Handy–Bessis bounds for the potential 1/r − 0.25r − 0.1r³ + 0.25r⁴ (five dimensions, ℓ = 1)

A particle in five dimensions has H = ½p² + V(r), with V = 1/r − 0.25r − 0.1r³ + 0.25r⁴ and ħ = m = 1. Its angular momentum is ℓ = 1. Bound the lowest level of this sector, E₀.

Bounds, including derived ones, are rounded outwards (lower ones down, upper ones up). Widths come from the printed numbers.

The reduced radial function u obeys −0.5u″ + Uu = Eu, with U = 3r⁻² + r⁻¹ − 0.25r − 0.1r³ + 0.25r⁴, and vanishes at the origin like r³. The lowest state has no node, so μₜ = ∫rᵗ Gu dr, with G = r³, are the moments of a positive measure. For a test function Gh, (H − E)Gh = GR with
  R = −0.5h″ − 3r⁻¹h′ + (0.25r⁴ − 0.1r³ − 0.25r + r⁻¹ − E)h.
At E = E₀, ∫GRu dr = 0. Taking h = rᵗ gives
  0.25μₜ₊₄ − 0.1μₜ₊₃ − 0.25μₜ₊₁ − Eμₜ + μₜ₋₁ − 0.5t(t + 5)μₜ₋₂ = 0
With μ₀ = 1, in terms of E, μ₁, μ₋₁, μ₂ and μ₃,
  μ₄ = 4E + μ₁ − 4μ₋₁ + 0.4μ₃
  μ₅ = −4 + 1.6E + 0.4μ₁ + 4Eμ₁ + 10.4μ₋₁ + μ₂ + 0.16μ₃
  μ₆ = 26.4 + 0.64E − 3.84μ₁ + 1.6Eμ₁ + 4.16μ₋₁ + 0.4μ₂ + 4Eμ₂ + 1.064μ₃
  μ₇ = (6600 + 2660E + 29665μ₁ + 400Eμ₁ − 1460μ₋₁ − 2400μ₂ + 1000Eμ₂ + 516μ₃ + 2500Eμ₃)/625

Their Hankel matrix must be positive, also when weighted by r⁻¹. For instance,
  μ₂μ₄ − μ₃² = 4Eμ₂ + μ₁μ₂ + 0.4μ₂μ₃ − 4μ₂μ₋₁ − μ₃² ≥ 0
  μ₃μ₅ − μ₄² = −16E² − 8Eμ₁ − 4μ₃ − 1.6Eμ₃ + 32Eμ₋₁ − μ₁² − 0.4μ₁μ₃ + 4Eμ₁μ₃ + 8μ₁μ₋₁ + μ₂μ₃ + 13.6μ₃μ₋₁ − 16μ₋₁² ≥ 0
Where that fails, some h has R > 0, which the integral above forbids at E₀. At E = 3.4,
  h = r² − 5r + 6.5
  h′ = 2r − 5
  h″ = 2
  R = 0.25r⁶ − 1.35r⁵ + 2.125r⁴ − 0.9r³ − 2.15r² + 16.375r − 34.1 + 21.5r⁻¹
R is positive for r > 0, with minimum 0.11 at r ≈ 2.43. As h > 0 too, the local energy E + R/h exceeds E, and E₀ > 3.4 (Barta).
At E = 5.4,
  h = r⁴ − 7.6r³ + 18r² − 9.3r − 9.4
  h′ = 4r³ − 22.8r² + 36r − 9.3
  h″ = 12r² − 45.6r + 36
  R = 0.25r⁸ − 2r⁷ + 5.26r⁶ − 4.375r⁵ − 4.92r⁴ + 38.48r³ − 120.475r² + 161.77r − 84.54 + 18.5r⁻¹
R is positive for r > 0, with minimum 0.10 at r ≈ 2.02. Here h changes sign at r ≈ 2.34. Kept only where h < 0, so that hR < 0, the test function is a trial state of energy below E, so E₀ < 5.4.
The table has the best bounds found as more moments are used, each with an exactly checked h. Diagonalization guides the search for E. The interval's width is relative to the first excitation energy in this sector, E₁ − E₀ ≈ 3.70.

moments up to | matrix size | E₀ | width | seconds
r⁴ | 3 | ≥ 0.8 | — | 0.01
r⁶ | 4 | ≥ 3.6 | — | 0.02
r⁸ | 5 | [3.81, 5.1] | 0.35 | 0.02
r¹⁰ | 6 | [4.15, 4.42] | 0.073 | 0.03
r¹² | 7 | [4.261, 4.316] | 0.015 | 0.04
r¹⁴ | 8 | [4.275, 4.2856] | 0.0029 | 0.05
r¹⁶ | 9 | [4.2813, 4.2834] | 5.7×10⁻⁴ | 0.07
r²⁰ | 11 | [4.281925, 4.28202] | 2.6×10⁻⁵ | 0.1
r²⁴ | 13 | [4.2819413, 4.2819447] | 9.2×10⁻⁷ | 0.1
r²⁸ | 15 | [4.28194188, 4.28194200] | 3.2×10⁻⁸ | 0.2

With moments up to r¹⁰: without the matrix weighted by r⁻¹, only E₀ ≥ 2.3 is found. Any positive factor may multiply both the measure and the test function, which changes the recursion. With moments up to r¹⁰, and factors scaled to the diagonalized state's size:

factor | E₀ | width
exp(−r) | [4.22, 4.42] | 0.054
exp(−2r) | [4.14, 4.320] | 0.049
exp(−6r) | [4.10, 4.8] | 0.19
exp(−0.3r²) | [4.258, 4.319] | 0.016
exp(−0.7r²) | [4.276, 4.297] | 0.0057
exp(−2r²) | [−15.9, 5.0] | 5.6

With the factor exp(−0.7r²),
  R = −0.5h″ + (1.4r − 3r⁻¹)h′ + (0.25r⁴ − 0.1r³ − 0.98r² − 0.25r + 4.9 + r⁻¹ − E)h
  0.25μₜ₊₄ − 0.1μₜ₊₃ − 0.98μₜ₊₂ − 0.25μₜ₊₁ + [0.7(2t + 7) − E]μₜ + μₜ₋₁ − 0.5t(t + 5)μₜ₋₂ = 0
At E = 4.2,
  h = r⁴ − 8r³ + 19r² − 14.6r + 13.2
  h′ = 4r³ − 24r² + 38r − 14.6
  h″ = 12r² − 48r + 38
  R = 0.25r⁸ − 2.1r⁷ + 4.57r⁶ + 2.04r⁵ − 5.56r⁴ − 29.962r³ + 31.214r² + 81.04r − 138.36 + 57r⁻¹
R is positive for r > 0, with minimum 0.046 at r ≈ 1.69. Also h > 0, so E₀ > 4.2.
At E = 4.38,
  h = r⁴ + 10r³ − 20r² − 33r − 40
  h′ = 4r³ + 30r² − 40r − 33
  h″ = 12r² + 60r − 40
  R = 0.25r⁸ + 2.4r⁷ − 6.98r⁶ − 16.3r⁵ + 16.52r⁴ + 89.54r³ − 26.95r² − 193.36r + 86.2 + 59r⁻¹
R is positive for r > 0, with minimum 1.3 at r ≈ 1.26. Here h changes sign at r ≈ 2.84, so E₀ < 4.38.

moments up to | E₀ with this factor | width | seconds
r⁴ | ≥ 3.82 | — | 0.01
r⁶ | [3.92, 4.54] | 0.17 | 0.02
r⁸ | [4.21, 4.35] | 0.038 | 0.03
r¹⁰ | [4.276, 4.297] | 0.0057 | 0.03
r¹² | [4.2795, 4.28236] | 7.7×10⁻⁴ | 0.04
r¹⁴ | [4.28189, 4.28230] | 1.1×10⁻⁴ | 0.05
r¹⁶ | [4.281899, 4.281955] | 1.5×10⁻⁵ | 0.06
r²⁰ | [4.28194150, 4.2819426] | 3.0×10⁻⁷ | 0.1

Together, these bounds put E₀ in [4.28194188, 4.28194200].

Let E* be the lowest level for ℓ = 2. With test functions r⁴ exp(−0.7r²) h,
  R = −0.5h″ + (1.4r − 4r⁻¹)h′ + (0.25r⁴ − 0.1r³ − 0.98r² − 0.25r + 6.3 + r⁻¹ − E)h
  0.25μₜ₊₄ − 0.1μₜ₊₃ − 0.98μₜ₊₂ − 0.25μₜ₊₁ + [0.7(2t + 9) − E]μₜ + μₜ₋₁ − 0.5t(t + 7)μₜ₋₂ = 0
  μ₄ = −25.2 + 4E + μ₁ − 4μ₋₁ + 3.92μ₂ + 0.4μ₃
  μ₅ = −14.08 + 1.6E − 30.4μ₁ + 4Eμ₁ + 14.4μ₋₁ + 2.568μ₂ + 4.08μ₃
  μ₆ = (−42760 + 10200E − 7650μ₁ + 1000Eμ₁ − 6200μ₋₁ − 12504μ₂ + 2500Eμ₂ + 2625μ₃)/625
At E = 5.65,
  h = r⁴ − 7.3r³ + 17r² − 15.36r + 10.9
  h′ = 4r³ − 21.9r² + 34r − 15.36
  h″ = 12r² − 43.8r + 34
  R = 0.25r⁸ − 1.925r⁷ + 4r⁶ + 1.364r⁵ − 4.324r⁴ − 24.6922r³ + 22.508r² + 92.287r − 161.275 + 72.34r⁻¹
R is positive for r > 0, with minimum 0.021 at r ≈ 1.95. Also h > 0, so E* > 5.65.
At E = 5.9,
  h = r² − 3r + 0.3
  h′ = 2r − 3
  h″ = 2
  R = 0.25r⁶ − 0.85r⁵ − 0.605r⁴ + 2.66r³ + 3.656r² − 4.475r − 11.88 + 12.3r⁻¹
R is positive for r > 0, with minimum 0.089 at r ≈ 1.37. Here h changes sign at r ≈ 0.104 and 2.90, so E* < 5.9.
Moments up to r²⁰ put E* in [5.6913063, 5.69130729], and E* − E₀ in [1.40936430, 1.40936541].